Zero-range trimers of two identical ¹⁶⁸Er bosons and one ⁷Li atom

Two identical ¹⁶⁸Er bosons and one ⁷Li atom are at rest in the continuum, with orbital angular momentum L = 0. Units are such that ħ²/2m = 1/24 and 1. The ¹⁶⁸Er–⁷Li and ¹⁶⁸Er–¹⁶⁸Er pairs have zero-range s-wave forces, which act only while the third particle's wave number q is below Λ = 1. The scattering length is a₁ = −20, −100, −1000, ∞, 5000, 100 or 10 for the first, with a₂ = ∞. Enclose the trimers' energies E = −B.

Bounds and ranges are rounded outwards (lower ends down, upper ends up), with λ and each entry of Schur's maximum rounded up. Percentage excesses and successive ratios come from the printed bounds.

Counting levels. Below the dimer threshold, the number of levels under −B equals the number of eigenvalues above 1 of the Skorniakov–Ter-Martirosian kernel K(q, q′) on 0 < q < Λ (Birman–Schwinger). With k = ħ²/2m, a pair ij and its spectator l have kinetic energy κp² + νq², where κ = kᵢ + kⱼ and ν = kₗ + kᵢkⱼ/κ, and d(q) is the pair's inverse scattering amplitude. Passing a particle k from a pair κ to a pair κ′ contributes w/(π sin φ) times the Legendre function Q₀(z) = artanh(1/z), where sin φ = k/√(κκ′) and w counts the exchanges:
¹⁶⁸Er–⁷Li has κ = 25/24 and ν ≈ 0.08167, so d₁(q) = √(0.07840q² + (24/25)B) − 1/a₁;
¹⁶⁸Er–¹⁶⁸Er has κ = 1/12 and ν = 49/48, so d₂(q) = √((49/4)q² + 12B) − 1/a₂;
w = 1 and sin φ ≈ 0.9600 give K₁₁ ≈ 0.3316 Q₀[((25/24)q² + (25/24)q′² + B)/(2qq′)]/√(d₁(q) d₁(q′));
w = √2 and sin φ ≈ 0.1414 give K₁₂ ≈ 3.183 Q₀[((1/12)q² + (25/24)q′² + B)/((1/12)qq′)]/√(d₁(q) d₂(q′)).
K is symmetric, and its other blocks vanish. These decimals are rounded, and everything is calculated from the unrounded κ, ν and sin φ.

Scale invariance. At B = 1/a = 0 and without the cut-off, each block multiplies q^(is − 1/2) by 2w sinh(φs)/[s sin 2φ cosh(πs/2)], with q measured in units of √κ. At s = 0 these form the matrix [4.7880, 1.4334; 1.4334, 0], whose top eigenvalue is at most λ = 5.185. It falls to 1 at s₀ ∈ [2.07652, 2.07653], so when every a is infinite there is an Efimov tower, with energy ratios tending to exp(2π/s₀) ≈ 20.61. Since Q₀ is positive and falls as B grows, Schur's test rules out levels below −B if d(q) ≥ λq√(ν/κ) for all q < Λ. Take a₁ = −100. The worst q is Λ, so B ≤ max of κ(λΛ√(ν/κ) + 1/a)² − νΛ², that is of 2.09 and 26.5.

Sharper tests. A trace of K² or K⁴ below 1 also excludes levels. For two-sided bounds, K is interpolated at n Gauss points on each of about 13 panels (more at shallower depths). Analyticity bounds the error in the Hilbert–Schmidt norm by a δ ∝ 3⁻ⁿ, and no eigenvalue moves by more. For the lowest level:
test | B ≥ | B ≤ | its excess over the best lower bound | time
Schur's test | – | 26.5 | 42616% | <0.01 s
tr K² < 1 | – | 0.064391 | 3.8% | 0.3 s
tr K⁴ < 1 | – | 0.062076 | 0.062% | 0.3 s
n = 7, δ ≈ 0.064 | 0.052 | 0.074 | 19% | 0.3 s
n = 10, δ ≈ 0.0024 | 0.0616 | 0.0625 | 0.75% | 0.3 s
n = 14, δ ≈ 2.9×10⁻⁵ | 0.062033 | 0.062043 | 0.0084% | 0.5 s
n = 19, δ ≈ 1.2×10⁻⁷ | 0.06203781 | 0.06203792 | 0.00018% | 0.8 s
At that level K's largest eigenvalues in size are about 1.000, 0.180, −0.065, 0.049 and 0.015; all but the 1 are slack in the traces. The leading eigenvector is 95% ¹⁶⁸Er–⁷Li and 5% ¹⁶⁸Er–¹⁶⁸Er. As the depth below threshold shrinks, the three highest eigenvalues rise (uncertified; the trace runs over all, unrounded):
depth | first | second | third | tr K²
6 | 0.0134 | 4.9×10⁻⁵ | 1.9×10⁻⁷ | 0.0001793
0.6 | 0.1949 | 0.0105 | 0.00080 | 0.03822
0.06 | 1.017 | 0.1852 | 0.0504 | 1.075
0.006 | 2.169 | 0.6746 | 0.2766 | 5.284
0.0006 | 2.892 | 1.207 | 0.5817 | 10.38
6×10⁻⁶ | 3.251 | 1.681 | 0.9424 | 15.02
6×10⁻⁸ | 3.264 | 1.717 | 0.9914 | 15.54

The spectrum, with n = 19 (14 for the last column) and up to five levels. Depths are measured from the threshold.
a₁ | threshold B | depths of the levels | any other is shallower than
−20 | 0 | [0.04797, 0.04798] | 8×10⁻¹¹
−100 | 0 | [0.06203, 0.06204]; [0.001562, 0.001563] | 8×10⁻¹¹
−1000 | 0 | [0.06546, 0.06547]; [0.002275, 0.002276]; [9.335×10⁻⁵, 9.336×10⁻⁵]; [1.794×10⁻⁶, 1.796×10⁻⁶] | 8×10⁻¹¹
∞ | 0 | [0.065848, 0.065849]; [0.0023624, 0.0023625]; [0.00011307, 0.00011308]; [5.4824×10⁻⁶, 5.4829×10⁻⁶]; [2.6598×10⁻⁷, 2.6602×10⁻⁷] | –
5000 | 4.167×10⁻⁸ | [0.06592, 0.06593]; [0.002379, 0.002380]; [0.0001171, 0.0001172]; [6.399×10⁻⁶, 6.401×10⁻⁶]; [4.647×10⁻⁷, 4.648×10⁻⁷] | –
100 | 0.0001042 | [0.06967, 0.06968]; [0.003212, 0.003213]; [0.0003013, 0.0003014]; [3.619×10⁻⁵, 3.620×10⁻⁵]; [6.889×10⁻⁷, 6.891×10⁻⁷] | –
10 | 0.01042 | [0.1003, 0.1004]; [0.008338, 0.008339]; [0.0005777, 0.0005778] | 1×10⁻⁶
At a = ∞ successive ratios lie in [27.87, 27.88], [20.89, 20.90], [20.62, 20.63] and [20.60, 20.62], against the limit of about 20.61.